Choosing moments to bound the energy of a 3×3 torus in the Hubbard model

The nine sites have one orbital each, and the 18 bonds are 1–2–3, 4–5–6, 7–8–9, 1–3, 1–4, 1–7, 2–5, 2–8, 3–6, 3–9, 4–6, 4–7, 5–8, 6–9 and 7–9. The Hamiltonian is H = −t Σ hᵢⱼ + U Σ nᵢ↑nᵢ↓, where hᵢⱼ = Σσ (c†ᵢσ cⱼσ + h.c.) hops along a bond. Here t = 1 and U = 8, so energies are in units of t.

E₀ is the lowest energy of this finite lattice model with 10 electrons. Which of nine families of constraints raise a lower bound on it most?

Bounds are rounded outwards (lower ones down, upper ones up), and in the table of candidates, shares between 1.5% and 2% are rounded down. Unless stated otherwise, gaps and percentages come from the printed numbers.

The one-electron levels are −4, −1 (four times) and 2 (four times), so 10 free electrons close a shell below a gap of 3.000, at a total of −16.00. With the interaction, the best determinant found, which breaks spin symmetry with |n↑ − n↓| up to 0.89, gives E₀ ≤ 3.2339, and a Lanczos vector of spin 0 over 15,876 determinants gives E₀ ≤ 0.8095. Their difference, 2.4244, serves as the correlation energy.

A ground state makes the matrix ⟨A†B⟩ positive semidefinite for A, B in any list of operators, and has ⟨A†(Σnᵢ − 10)⟩ = 0, so the least ⟨H⟩ under these conditions is a lower bound. The first list has 1, cᵢσ, nᵢ, nᵢ↑nᵢ↓, cᵢ↑cᵢ↓, the spins Sᵢ and their adjoints. Averaging over spin rotations and the 72 permutations of the sites that preserve H leaves 14 unknown moments, and the bound is −8.0001. No state has the optimal moments found. They make site 1 empty, single and double with probabilities p₀ = 0.000, p₁ = 0.889 and p₂ = 0.111, for which Cauchy–Schwarz limits √(⟨h₁₂⟩² + ⟨h₁₃⟩² + ⟨h₁₄⟩² + ⟨h₁₇⟩²) to √(8p₁)(√p₀ + √p₂) = 0.89, yet they have √(0.889² + 0.889² + 0.889² + 0.889²) = 1.78.

At site 1 the equations of motion are
  [c₁↑, H] = −c₂↑ − c₃↑ − c₄↑ − c₇↑ + 8n₁↓c₁↑,
  [n₁↓c₁↑, H] = 8n₁↓c₁↑ − (n₁↓c₂↑ − S⁻₁c₂↓ + c†₂↓c₁↑c₁↓) − (n₁↓c₃↑ − S⁻₁c₃↓ + c†₃↓c₁↑c₁↓) − (n₁↓c₄↑ − S⁻₁c₄↓ + c†₄↓c₁↑c₁↓) − (n₁↓c₇↑ − S⁻₁c₇↓ + c†₇↓c₁↑c₁↓).
They suggest some of these nine candidates, each taken together with adjoints, spin-rotated images and i ↔ j:
- Hubbard operators: nᵢ↓cᵢ↑ on the 9 sites
- bond hops: c†ᵢσ cⱼσ′ on the 18 bonds
- spin-dressed electrons: Sᶻᵢcⱼ↑ + S⁻ᵢcⱼ↓ on the 18 bonds
- charge-dressed electrons: nᵢcⱼ↑ on the 18 bonds
- pair-dressed holes: c†ⱼ↓cᵢ↑cᵢ↓ on the 18 bonds
- exchange operators: Sᵢ·Sⱼ on the 18 bonds
- spin-dressed Hubbard operators: Sᶻᵢ(nⱼ↓ − ½)cⱼ↑ + S⁻ᵢ(nⱼ↑ − ½)cⱼ↓ on the 18 bonds
- distant spin dressings: Sᶻᵢcₖ↑ + S⁻ᵢcₖ↓ on the 18 pairs i, k two bonds apart
- two-site density matrices: ρ ⪰ 0 on the 18 bonds

Each round tries every candidate left. The table gives the share of the remaining gap that it closes, and the best is kept. A row ends when its family is kept. We stop after six rounds. Figures for sets whose bounds aren't printed use unrounded values.

candidate | round 1 | round 2 | round 3 | round 4 | round 5 | round 6
Hubbard operators | 79%
bond hops | 70% | 0% | 0% | 0% | 5% | 2%
spin-dressed electrons | 0% | 50%
charge-dressed electrons | 45% | 4% | 22% | 13% | 9%
pair-dressed holes | 28% | 1.7% | 6% | 1% | 2% | 3%
exchange operators | 0% | 0% | 0% | 0% | 3% | 0.4%
spin-dressed Hubbard operators | 0% | 11% | 25% | 31%
distant spin dressings | 0% | 35% | 37%
two-site density matrices | 23% | 0% | 0% | 0% | 8% | 3%

round | added | moments | largest block | seconds for the kept set | E₀ ≥ | gap/correlation energy
1 | Hubbard operators | 18 | 8 | 0.05 | −1.0397 | 76%
2 | spin-dressed electrons | 39 | 20 | 0.07 | −0.1169 | 38%
3 | distant spin dressings | 70 | 29 | 0.1 | 0.2254 | 24%
4 | spin-dressed Hubbard operators | 114 | 41 | 0.2 | 0.4044 | 17%
5 | charge-dressed electrons | 165 | 53 | 0.7 | 0.4418 | 15%
6 | two-site density matrices | 165 | 53 | 0.8 | 0.4540 | 15%

The spin-dressed electrons work together with the Hubbard operators: they raise the bound by under 0.001 in round 1, but by 0.9228 in round 2. Once the Hubbard operators are in, the gain from bond hops falls from 6.190 to under 0.001. Leaving one family out of the final set multiplies its gap by 7.3 (Hubbard operators), 2.4 (spin-dressed electrons), 1.78 (distant spin dressings), 1.43 (spin-dressed Hubbard operators), 1.05 (charge-dressed electrons) and 1.03 (two-site density matrices).

Here are some uncertified moments of the optima found, beside the symmetry-averaged trial state's. Spin correlations are left out where the energy needn't fix them yet.

moment | round 1 | round 2 | round 6 | trial state
⟨n₁↑n₁↓⟩ | 0.150 | 0.156 | 0.163 | 0.167
⟨h₁₂⟩ | 0.659 | 0.632 | 0.625 | 0.625
⟨S₁·S₂⟩ | – | −0.166 | −0.144 | −0.138

The mean occupations per one-electron orbital, each rounded on its own, are:

level | round 1 | round 2 | round 6 | trial state
−4.000 | 2.000 | 1.854 | 1.863 | 1.808
−1.000 | 1.655 | 1.688 | 1.673 | 1.699
2.000 | 0.345 | 0.349 | 0.361 | 0.348

With the multipliers checked in interval arithmetic, the families kept give 0.4540 ≤ E₀ ≤ 0.8095. For other values of U, here is the bracket with the first list and Hubbard operators, and the share of it that one more family closes.

U | −8 | −2 | 1 | 2 | 4 | 16
E₀ ≤ | −44.912 | −21.937 | −13.312 | −10.801 | −6.291 | 10.896
E₀ ≥ | −46.458 | −22.205 | −13.383 | −11.064 | −7.144 | 8.597
bond hops | 0% | 0% | 0% | 0% | 0% | 0%
spin-dressed electrons | 13% | 49% | 64% | 64% | 59% | 48%
charge-dressed electrons | 50% | 45% | 33% | 26% | 16% | 3%
pair-dressed holes | 15% | 11% | 8% | 6% | 4% | 1%
exchange operators | 0% | 0% | 0% | 0% | 0% | 0%
spin-dressed Hubbard operators | 9% | 26% | 29% | 22% | 15% | 14%
distant spin dressings | 4% | 22% | 35% | 36% | 35% | 35%
two-site density matrices | 0% | 0% | 0% | 0% | 0% | 16%